Delsarte–Yudin bounds for 58 pure states on ℂP² with the frame potential (1 − r²)⁶

N = 58 pure states of a system with 3 levels act as classical particles. Unit vectors x and y have the distance r = √(1 − |⟨x,y⟩|²). The energy E sums (1 − r²)⁶ over all 1653 pairs, and E₀ is its minimum.

Bounds are rounded outwards (lower ones down, upper ones up). Gaps come from the printed bounds.

With t = |⟨x,y⟩|², a pair has f(t) = t⁶. The zonal polynomials of ℂP² are P₁ = (3t − 1)/2, P₂ = (10t² − 8t + 1)/3, P₃ = (35t³ − 45t² + 15t − 1)/4, P₄ = (126t⁴ − 224t³ + 126t² − 24t + 1)/5, P₅ = (462t⁵ − 1050t⁴ + 840t³ − 280t² + 35t − 1)/6, … By the addition theorem, each structure factor S_k = 1 + (1/29) Σ_pairs P_k(t) is a sum of squares. For h = Σ c_k P_k,
E = 1682 c₀ − 29 h(1) + Σ_pairs (f − h) + 29 Σ_(k≥1) c_k S_k,
so E₀ ≥ 1682 c₀ − 29 h(1) if h ≤ f and c₁, c₂, … ≥ 0.

Where should h touch f? The uniform moments are ⟨t^j⟩ = 1/3, 1/6, 1/10, 1/15, 1/21, … If S₁ to S_m vanished, a particle's 57 partners would have Σ t^j = 58⟨t^j⟩ − 1 = 55/3, 26/3, 24/5, 43/15, 37/21, … up to j = m. Rule m, the Gauss or Radau quadrature for these sums, puts w partners at each root t of a polynomial. As f's derivatives are nonnegative, its Hermite interpolant there is an h ≤ f. Each has c_k ≥ 0, and proves E₀ ≥ 29 Σ w f. The last column is the rule's own 1 + Σ w P_(m+1)(t), which no real configuration can make negative. All entries are calculated from the unrounded t and w.
m | polynomial | t (w) | f(t) | lower bound | S_(m+1)
1 | 171t − 55 | 0.322 (57) | 0.001107 | 1.8 | −9.2
2 | t(55t − 26) | 0 (18.22), 0.473 (38.78) | 0, 0.01116 | 12.5 | −6.2
3 | 245t² − 178t + 20 | 0.139 (33.79), 0.588 (23.21) | 7.189×10⁻⁶, 0.04116 | 27.71 | −2.2
4 | t(100t² − 85t + 14) | 0 (7.6), 0.223 (31.31), 0.627 (18.09) | 0, 0.0001245, 0.06050 | 31.860 | 0.21
At m = 5, 385t³ − 315t² + 45t + 1 has a root outside (0, 1). Rule 4 has S₆ = 4.8, S₇ = −1.3, S₈ = 0.73, S₉ = 1.0, S₁₀ = 1.6.

For an explicit h of degree 4, round the nodes to 0, 0.2, 0.2, 0.65, 0.65 (doubled where h is tangent). Calculated unrounded and shown to 6 decimals, f's divided differences are
order 0: 0, 0.000064, 0.000064, 0.075419, 0.075419
order 1: 0.00032, 0.00192, 0.167455, 0.696174
order 2: 0.008, 0.367856, 1.174931
order 3: 0.553625, 1.7935
order 4: 1.9075
h = 0.00032t + 0.008t(t − 0.2) + 0.553625t(t − 0.2)² + 1.9075t(t − 0.2)²(t − 0.65)
= −0.02873t + 0.3588t² − 1.44925t³ + 1.9075t⁴
= 0.032465 + 0.17384 P₁ + 0.284394 P₂ + 0.221927 P₃ + 0.075694 P₄.
Here f − h = t(t − 0.2)²(t − 0.65)² f⁽⁵⁾(ξ)/120 ≥ 0, h(1) = 0.78832 and E₀ ≥ 31.74.

Rule 4 violates S₇ ≥ 0. Linear programs go further, with h ≤ f proved in interval arithmetic.
degree | k > 4 held at S_k ≈ 0 | nearest shells t (w) with w ≥ 0.01, uncertified | lower bound | next S_k ≤ −0.002 (k ≤ 18) | seconds
7 | 7 | 0.021 (9.82), 0.238 (29.54), 0.63 (17.64) | 32.027 | S₈ = −0.51 | 0.03
8 | 7, 8 | 0.087 (7.6), 0.251 (26.67), 0.631 (17.38) | 32.089 | – | 0.04

The best of 1000 numerical descents has, numerically, 58 inequivalent sites, with t from 0.0003 to 0.737. Its verified energy gives 32.089 ≤ E₀ ≤ 32.663. Random positions average 59.04, so the correlation energy (the amount that the upper bound saves) is 26.38. Relative to the correlation energy, the gap is 117% at degree 1, 76% at 2, 19% at 3, 3.0% at 4, 2.4% at 7 and 2.2% at 8.

Of the remaining gap of 0.574, Σ (f − h) supplies 53.3% (all shares are uncertified, and from unrounded values). Here the trial's pairs are assigned to the relaxed optimum's nearest shell in t:
r | partners, relaxed | partners, trial | share of gap
0.607 | 17.4 | 17.59 | 42.1%
0.865 | 26.7 | 23.48 | 10.0%
0.955 | 7.60 | 10.34 | 0.6%
1.000 | 5.35 | 5.59 | 0.6%
The S_k supply 46.7%. Forbidding P_k at degree 8 adds the last column to the relative gap. A 0 means zero within the solvers' tolerance.
k | c_k | relaxed S_k | trial S_k | share of gap | loss
1 | 0.170 | 0 | 0.00029 | 0.2% | 122%
2 | 0.274 | 0 | 0.00081 | 1.1% | 106%
3 | 0.210 | 0 | 0.0017 | 1.8% | 68%
4 | 0.0718 | 0 | 0.017 | 6.2% | 13%
5 | 0 | 0.55 | 1.2 | 0% | 0
6 | 0 | 3.8 | 2.5 | 0% | 0
7 | 0.00921 | 0 | 0.51 | 23.7% | 0.87%
8 | 0.00493 | 0 | 0.55 | 13.7% | 0.23%

No slack term can exceed the gap, so a ground state has S₁ ≤ 0.574/(29c₁) ≤ 0.12.